Free energy of the spin-½ transverse-field Ising ferromagnet on the square lattice with two types of bond at T = 2

The infinite square lattice has sites A and B in each cell (x,y). With a bare letter meaning cell 0, the bonds of type 1 are the translates of A–A(0,1), A–B and A–B(−1,0); those of type 2 are the translates of B–B(0,1). Each site has Pauli matrices X, Y, Z, and H is the sum of −XᵢXⱼ over bonds of type 1, −(1/2) XᵢXⱼ over bonds of type 2 and −(1/2) Zᵢ over sites. Bound f = −T ln tr e^(−H/T) per site.

Bounds are rounded outwards (lower ones down, upper ones up). Gaps and their scale Δ come from the printed numbers, and Δ is rounded up.

Cover the lattice with copies of a tile of N sites. The product of their Gibbs states gives Nf ≤ −T ln tr e^(−H_tile/T) + ⟨cut bonds⟩ (Gibbs–Bogoliubov). For a lower bound, put bonds related by H's symmetries in one class, and divide each coupling in the tile by the share of its class that the tiles keep. H is then the mean of that tiling's symmetric images, and as f is concave in H, Nf is at least the scaled tile's free energy.

The tile 1 = A, 2 = B has these levels.
even number of ↓: on ↑↑, ↓↓, [−1, −1; −1, 1] gives −√2, √2
odd number of ↓: on ↑↓, ↓↑, [0, −1; −1, 0] gives −1, 1
The trace is e^(0.7071) + e^(1/2) + e^(−1/2) + e^(−0.707) ≈ 4.776, and the cut bonds average zero, so f ≤ −1.5636. It lacks a class of bond, and so gives no lower bound.

The tile 1 = A(0,−1), 2 = B(0,−1), 3 = A, 4 = B, repeated by (1,0) and (0,2), has these levels.
even number of ↓: the characteristic polynomial has the factor 64E⁶ − 1072E⁴ + 1996E² − 49, and the levels are −3.824, −1.451, −1/2, −0.158, 0.158, 1/2, 1.451, 3.824
odd number of ↓: −3.770, −1.368, −0.905, −0.308, 0.308, 0.905, 1.368, 3.770
With them unrounded, the trace is e^(1.91) + e^(1.89) + e^(0.73) + e^(0.68) + e^(0.45) + … ≈ 26.99, so f ≤ −1.6477. Scaling 1–2, 1–3, 2–4, 3–4 by 2 makes the trace e^(3.58) + e^(3.57) + e^(0.95) + e^(0.91) + e^(0.60) + … ≈ 85.93, so f ≥ −2.2268.

These are the bounds from the tiles found to keep the most squared coupling, with times that leave out that search.
N | bonds kept | f ≥ | f ≤ | time
2 | 1 of 4 | – | −1.5636 | <0.01 s
4 | 4 of 8 | −2.2268 | −1.6477 | <0.01 s
6 | 7 of 12 | −2.1623 | −1.6764 | 0.01 s
8 | 10 of 16 | −2.1113 | −1.7140 | 0.03 s
10 | 13 of 20 | −2.0878 | −1.7181 | 0.5 s

Now order the sites by y, then x, then letter. Give each a shield, a few earlier sites, and let h be its bonds to earlier sites plus its field. By strong subadditivity, f is at least the mean over sites of ⟨h⟩ − T[S(site and shield) − S(shield)]. Each term alone is at least −T ln λmax(R), where R is e^(−h/T) traced over the site.
A has the earlier neighbours B(−1,0), A(0,−1), and R has eigenvalues 2.063 (×2), 3.160 (×2). Its shield then grows by B(0,−1), A(1,−1), A(−1,0).
B has the earlier neighbours A, B(0,−1), and R has eigenvalues 2.126 (×2), 2.658 (×2). Its shield then grows by A(1,−1), B(1,−1), A(2,−1).
So −ln(3.160 × 2.658) gives f ≥ −2.13. The Markov entropy decomposition instead minimizes that mean over density matrices that agree wherever their images under H's symmetries overlap, with shields grown to k sites. Its gap to the best tiling's f ≤ −1.7181 is given relative to Δ = 0.551, the most that the best lower bound lets f lie below −T ln 2.
k | unknown averages | f ≥ | gap/Δ | time
2 | 28 | −2.1055 | 70% | 0.09 s
3 | 78 | −2.0024 | 52% | 0.1 s
4 | 408 | −1.9554 | 43% | 0.8 s
5 | 1308 | −1.9372 | 40% | 12 s

These are some uncertified averages in the density matrices that attain those bounds, with a dash where none of them holds the sites.
average | k = 2 | k = 3 | k = 5
⟨XX⟩ on A, A(0,1) | 0.690 | 0.675 | 0.671
⟨XX⟩ on A, B | 0.688 | 0.712 | 0.695
⟨XX⟩ on B, B(0,1) | 0.685 | 0.585 | 0.585
⟨Z⟩ on A | 0.130 | 0.139 | 0.146
⟨Z⟩ on B | 0.152 | 0.161 | 0.173
⟨XX⟩ on A, B(0,−1) | 0.980 | 0.711 | 0.606
⟨XX⟩ on B(−1,0), B(0,−1) | – | 0.973 | 0.618
⟨XX⟩ on A, A(1,−1) | – | 0.980 | 0.641

For comparison, the high-temperature series −T ln 2 − (15/16)T⁻¹ − (89/384)T⁻³ is no bound. It is set beside the bounds on f here.
T | k = 3 ≥ | tiles ≤ | series
8 | −5.675 | −5.628 | −5.663
4 | −3.054 | −2.938 | −3.011
2 | −2.003 | −1.718 | −1.884
1 | −1.796 | −1.314 | −1.862
1/2 | −1.787 | −1.244 | −4.076